Is there a gap in a qutrit chain with the move 10 ↔ 22?

Each site of an infinite chain has the states |0⟩, |1⟩, |2⟩, and H = Σhᵢ, where hᵢ acts on 2 consecutive sites as P₁ + 2P₂, with orthogonal projectors on
P₁: |10⟩ − 3|22⟩
P₂: the span of |12⟩, |21⟩
Bound Δ, the infimum of the positive spectrum over all finite defects and domain walls between zero-energy states.

All bounds are rounded outwards (lower ones down, upper ones up). The percentage width comes from the printed bounds.

The moves conserve the count 2N(1) + N(2). Up to period 3, the repeating patterns on which no term acts are 0, 1, 02 and 002.

Upper bounds. H maps a finite defect in such patterns only to other shapes and positions of it, and any positive level among these is at least Δ. A search of thousands of defects for low levels gave these examples:
- …000 1 000… and …000 22 000… form a closed class, which stays in place. On it 10H = [[1,−3], [−3,9]]. Here there is 1 zero mode, and the next level is 1.
- …111 000… and …111 22 000… form a closed class, which stays in place. On it 10H = [[1,−3], [−3,29]]. Here the lowest level is (15 − √205)/10 ≤ 0.06822.
- …000 21 000…, …000 222 000… and …000 102 000… form a closed class, which stays in place. On it 10H = [[21,−3,0], [−3,18,−3], [0,−3,1]]. Here the lowest level is at most 0.0473322, a root of 100x³ − 400x² + 399x − 18.

On 3 sites, h₁+h₂ splits the strings on which it acts into connected classes:
010 022 (and 1 more with this spectrum): [[1,−3], [−3,9]]/10, eigenvalues 0, 1
012 (and 4 more with this spectrum): 2
101 221 (and 1 more with this spectrum): [[1,−3], [−3,29]]/10, characteristic polynomial 5x² − 15x + 1, eigenvalues (15 − √205)/10, (15 + √205)/10
102 210 222: [[1,0,−3], [0,21,−3], [−3,−3,18]]/10, characteristic polynomial 100x³ − 400x² + 399x − 18, eigenvalues 0.0473, 1.66, 2.30
121 (and 1 more with this spectrum): 4

Lower bounds. Let εₘ be the least nonzero level of m consecutive terms with open ends. Terms more than 1 apart commute, so their products are ≥ 0, and ‖h‖ ≤ 2. Squaring the block and adding its translates, as Knabe did, then gives Δ ≥ (mεₘ − 2)/(m − 1), which no length below makes positive. More flexibly, a semidefinite program makes Σᵢⱼhᵢhⱼ/(m − |i − j|) − γΣhᵢ/m + Y⊗1 − 1⊗Y ≥ 0 on the block, where Y acts on the excited states of m − 1 terms, within each class of strings that they connect. Over all translates Y cancels and only distant products are missing, so H² ≥ γH and Δ ≥ γ.
m | largest matrix | εₘ ≥ | in the class of | unknowns in Y | γ | seconds
2 | 3 | 0.0473 | 102 | 3 | fails (≈ −0.98) | 0.02
3 | 5 | 0.0473 | 0102 | 21 | 0.0473321 | 0.1
4 | 8 | 0.0473 | 00102 | – | not run | 0.05
5 | 13 | 0.0473 | 000102 | – | not run | 0.1
6 | 21 | 0.0473 | 0000102 | – | not run | 0.4
7 | 34 | 0.0473 | 00000102 | – | not run | 1

What mattered at m = 3. Each version of that inequality is limited by a worst block state (uncertified), whose products at distance 0, 1, … add up to about the best γ, in units of its energy. With Y = 0 it has 20, 48, 32% of its energy on successive terms (averaged over degenerate states), whereas Y forces equal shares.
version | % of its energy in the leading parts of h | products by distance | γ
Y = 0 | P₁: 62, P₂: 38 | 1.379, −1.953, ≈0 | none
no products beyond distance 1 | P₁: 63, P₂: 37 | 1.373, −1.835 | none
full | P₁: 97, P₂: 3 | 1.0270, −0.9796, ≈0 | 0.0473321

So 0.0473321 ≤ Δ ≤ 0.0473322, a width of under 0.001% of the upper bound.